The vorticity at which a superconducting disc nucleates in a non-uniform field

The linearized Ginzburg–Landau operator H = (−i∇ − A)² acts on the continuum disc r < 1, with ∂ψ/∂r = −2ψ at r = 1. The field is B = 4 + 12r², plus a line of 0.25 flux quanta at the centre, where ψ vanishes, so A_φ = 0.25/r + 2r + 3r³. Which angular factor e^(imφ) has the lowest level E, and what is E?

Bounds are rounded outwards (lower ones down, upper ones up). Gaps come from the printed numbers.

The enclosed flux is Φ = 0.25 + 2r² + 3r⁴ quanta, and sector m has the potential (m − Φ)²/r². Since 0.25 ≤ Φ ≤ 5.25, any m < 0 or m > 6 has a higher potential everywhere than the nearer of those two, and can't be lowest. Put x = r² and write the radial function as r^|m − 0.25| f(x). For f > 0 obeying the boundary conditions, a sector's lowest level lies within the range of Hf/f (Barta). When its numerator and denominator are expanded in x^j(1 − x)^(n − j), with n the larger degree, Hf/f is a weighted mean of the ratios of their coefficients. Numerical solutions suggest separating the sectors at 8.4.

m = 1: Hf = [−8x f″ − 14f′ − (6 + x − 24x² − 18x³)f]/2, with f′(1) = −(11/8)f(1).
  f = 46 − 73x + 43x² − 8x³, f′ = −73 + 86x − 24x²,
  Hf/f = (746 − 1500x + 1639x² − 919x³ − 274x⁴ + 582x⁵ − 144x⁶)/(92 − 146x + 86x² − 16x³).
The ratios are 746/92 ≈ 8.11, 2976/406 ≈ 7.33, 5329/736 ≈ 7.24, 5557/708 ≈ 7.85, 2993/388 ≈ 7.71, 809/118 ≈ 6.86, 130/16 ≈ 8.13, all below 8.4.

m = 0: Hf = [−8x f″ − 10f′ + (2 + 11x + 24x² + 18x³)f]/2, with f′(1) = −(9/8)f(1).
  f = 49 − 82x + 50x² − 9x³, f′ = −82 + 100x − 27x²,
  Hf/f = (918 − 1425x + 1076x² − 554x³ − 375x⁴ + 684x⁵ − 162x⁶)/(98 − 164x + 100x² − 18x³).
The ratios are 918/98 ≈ 9.37, 4083/424 ≈ 9.63, 7721/750 ≈ 10.29, 7860/702 ≈ 11.20, 3939/376 ≈ 10.48, 959/114 ≈ 8.41, 162/16 ≈ 10.13, all above 8.4.

m = 2: Hf = [−8x f″ − 22f′ − (14 + 13x − 24x² − 18x³)f]/2, with f′(1) = −(15/8)f(1).
  f = 50 − 75x + 37x² − 2x³ − 2x⁴, f′ = −75 + 74x − 6x² − 8x³,
  Hf/f = (950 − 1820x + 1885x² − 985x³ − 408x⁴ + 644x⁵ − 84x⁶ − 36x⁷)/(100 − 150x + 74x² − 4x³ − 4x⁴).
The ratios are 950/100 ≈ 9.50, 4830/550 ≈ 8.78, 10915/1274 ≈ 8.57, 14390/1616 ≈ 8.90, 11352/1220 ≈ 9.30, 5010/554 ≈ 9.04, 1195/142 ≈ 8.42, 146/16 ≈ 9.13, all above 8.4.

m = 3: Hf = [−8x f″ − 30f′ − (22 + 25x − 24x² − 18x³)f]/2, with f′(1) = −(19/8)f(1).
  f = 52 − 73x + 33x² − 4x³, f′ = −73 + 66x − 12x²,
  Hf/f = (1046 − 2202x + 2899x² − 1553x³ − 422x⁴ + 498x⁵ − 72x⁶)/(104 − 146x + 66x² − 8x³).
The ratios are 1046/104 ≈ 10.06, 4074/478 ≈ 8.52, 7579/896 ≈ 8.46, 8943/876 ≈ 10.21, 5983/472 ≈ 12.68, 1857/134 ≈ 13.86, 194/16 ≈ 12.13, all above 8.4.

m = 4: Hf = [−8x f″ − 38f′ − (30 + 37x − 24x² − 18x³)f]/2, with f′(1) = −(23/8)f(1).
  f = 58 − 77x + 27x², f′ = −77 + 54x,
  Hf/f = (1186 − 2320x + 3431x² − 1803x³ − 738x⁴ + 486x⁵)/(116 − 154x + 54x²).
The ratios are 1186/116 ≈ 10.22, 3610/426 ≈ 8.47, 6011/598 ≈ 10.05, 6430/398 ≈ 16.16, 2599/126 ≈ 20.63, 242/16 ≈ 15.13, all above 8.4.

m = 5: Hf = [−8x f″ − 46f′ − (38 + 49x − 24x² − 18x³)f]/2, with f′(1) = −(27/8)f(1).
  f = 63 − 83x + 28x², f′ = −83 + 56x,
  Hf/f = (1424 − 2957x + 4515x² − 2230x³ − 822x⁴ + 504x⁵)/(126 − 166x + 56x²).
The ratios are 1424/126 ≈ 11.30, 4163/464 ≈ 8.97, 6927/652 ≈ 10.62, 7813/432 ≈ 18.09, 3555/134 ≈ 26.53, 434/16 ≈ 27.13, all above 8.4.

m = 6: Hf = [−8x f″ − 54f′ − (46 + 61x − 24x² − 18x³)f]/2, with f′(1) = −(31/8)f(1).
  f = 65 − 83x + 26x², f′ = −83 + 52x,
  Hf/f = (1492 − 3371x + 5427x² − 2408x³ − 870x⁴ + 468x⁵)/(130 − 166x + 52x²).
The ratios are 1492/130 ≈ 11.48, 4089/484 ≈ 8.45, 6863/688 ≈ 9.98, 8567/460 ≈ 18.62, 4571/142 ≈ 32.19, 738/16 ≈ 46.13, all above 8.4.

So the ground state has m = 1. Polynomials fitted to flatten Hf/f about the numerical energies, checked exactly, for it and for m = 2, which lies about 1.32 higher:
degree | E ≥ | E ≤ | m = 2 level ≥ | ≤ | E's gap/splitting | seconds
3 | 7.47 | 7.86 | 8.57 | 9.51 | 0.30 | 0.01
4 | 7.47 | 7.77 | 8.77 | 9.08 | 0.23 | 0.02
6 | 7.5989 | 7.6031 | 8.9182 | 8.9247 | 0.0032 | 0.02
8 | 7.600989 | 7.601078 | 8.921396 | 8.921483 | 6.7e-5 | 0.04
11 | 7.60103379 | 7.60103397 | 8.92143934 | 8.92143948 | 1.4e-7 | 0.05

The candidate sectors' lowest levels are about 9.817 (m = 0), 7.601 (m = 1), 8.921 (m = 2), 11.063 (m = 3), 14.613 (m = 4), 19.857 (m = 5) and 26.945 (m = 6).

The lowest sector as B is scaled, with the flux line fixed:
factor | m | lower | upper
0.3 | 0 | 4.6062 | 4.6063
0.55 | 1 | 5.4309 | 5.4310
0.85 | 1 | 6.7100 | 6.7101
1 | 1 | 7.6010 | 7.6011
1.1 | 1 | 8.2446 | 8.2447